Random isotopes in a harmonic triangular lattice: the zero-point energy

Atoms of mass 1 (A) and 3 (B) on an infinite triangular lattice with A atoms on one sublattice and B atoms on the other two move in two dimensions. A spring along the unit vector d costs ½K(d·(x_i − x_j))², with K = 1 to first neighbours (3 springs per atom). Independently, with probability 1/2, each B atom has its mass multiplied by 9.
Bound the quantum ground-state energy per atom, e, with ħ = 1.

Bounds and ranges, including those in percent, are rounded outwards (lower ends down, upper ends up). Gaps and other percentages come from the printed bounds.

Let ξ = 1 or 1/9 be the factor on a B atom's inverse mass, so that ξ_k = ⟨ξᵏ⟩ = 5/9, 41/81, 365/729, 3281/6561. With D the force-constant matrix in mass-weighted coordinates, e = ½ tr √D per atom. This is 1.18149 to 1.18167 if every ξ = 1, and 0.77439 to 0.77448 if every ξ = 1/9. It is jointly concave in the ξ's and, as a trace norm, jointly convex in their square roots. By Jensen's inequality, the uniform crystal with ξ = 5/9 gives e ≤ 1.0247, and that with ξ = 4/9 = ⟨√ξ⟩² gives e ≥ 0.9762. With Φ the force constants, D has the spectrum of D′ = √Φ M⁻¹ √Φ, which is linear in the ξ's. Raising one ξ lowers D′^(−1/2), and with it the slope of e in any other, so e is also concave in the probability. Two pure domains thus give e ≥ 1/2 × 1.18149 + 1/2 × 0.77439 ≥ 0.9779.

At most μ₀ = 2 modes per atom can have ω > 0. The moments μ_k = tr Dᵏ per atom are sums over closed walks on the atoms. Staying has the matrix weight Σ K ddᵀ/m, and stepping along a spring −K ddᵀ/m. Using one B atom j times brings a factor ξ_j:
μ₁ = 2 + (4/3)ξ₁ = 74/27
μ₂ = 6 + (4/3)ξ₁ + (4/3)ξ₂ + (2/9)ξ₁² = 5456/729
μ₃ = 18 + 6ξ₁ + 2ξ₂ + (1/6)ξ₁² + (4/3)ξ₃ + (2/3)ξ₁ξ₂ = 101705/4374
μ₄ = 54 + 24ξ₁ + (26/3)ξ₂ + (29/18)ξ₁² + (8/3)ξ₃ + (8/9)ξ₁ξ₂ + (1/27)ξ₁³ + (4/3)ξ₄ + (8/9)ξ₁ξ₃ + (38/81)ξ₂² + (2/81)ξ₁²ξ₂ ≈ 74.84697

Now 2e sums ω over the modes, and μ_k sums ω²ᵏ. By Hölder's inequality, e ≤ ½√(μ₀μ₁) ≤ 1.1707 and e ≥ ½√(μ₁³/μ₂) ≥ 0.8292. Polynomials that are nonnegative for ω ≥ 0 and have no odd power beyond ω, summed over the modes, do better:
(ω − 0.5)²(ω − 2)²(ω² + 5ω + 7.25) = ω⁶ − 9.5ω⁴ + 35.8125ω² − 31.25ω + 7.25 ≥ 0, so 62.5e ≤ 7.25μ₀ + 35.8125μ₁ − 9.5μ₂ + μ₃, or e ≤ 1.0369.
ω(ω − 1)²(ω − 2)²(11ω³ + 66ω² + 139ω + 108) = 11ω⁸ − 114ω⁶ + 411ω⁴ − 740ω² + 432ω ≥ 0, so 864e ≥ 740μ₁ − 411μ₂ + 114μ₃ − 11μ₄, or e ≥ 0.9022.

Such polynomials with n double roots need the moments up to μ_2n, and the best roots are Gauss nodes. The moments are exact, from an expansion in the fluctuations of ξ with the listed number of terms.
n | μ_2n/μ_(2n−1) | terms | e ≥ | e ≤ | gap/upper bound | seconds from n − 1 to n
2 | 3.22 | 1230 | 0.928 | 1.017 | 8.8% | 0.004
3 | 3.28 | 6372 | 0.942 | 0.994 | 5.2% | 0.01
4 | 3.30 | 30366 | 0.9606 | 0.9856 | 2.5% | 0.05
5 | 3.32 | 137796 | 0.9683 | 0.9830 | 1.5% | 0.3
6 | 3.34 | 604638 | 0.9737 | 0.9824 | 0.89% | 2
7 | 3.35 | 2612232 | 0.9763 | 0.9817 | 0.55% | 8
The moments haven't caught up with the lower bound from uniform crystals, and 0.9779 ≤ e ≤ 0.9817.

The random mixture lies at most 0.39% above two pure domains. At other probabilities, with n = 6 or the domains for the lower bound:
probability | μ₁ | μ₂ | e ≥ | e ≤ | excess over domains
0.1 | 434/135 | 8.6009 | 1.14078 (domains) | 1.14302 | at most 0.20%
0.25 | 82/27 | 5960/729 | 1.0797 (domains) | 1.0833 | at most 0.34%
0.75 | 22/9 | 184/27 | 0.8761 (domains) | 0.8804 | at most 0.49%
0.9 | 34/15 | 4336/675 | 0.81510 (domains) | 0.81797 | at most 0.36%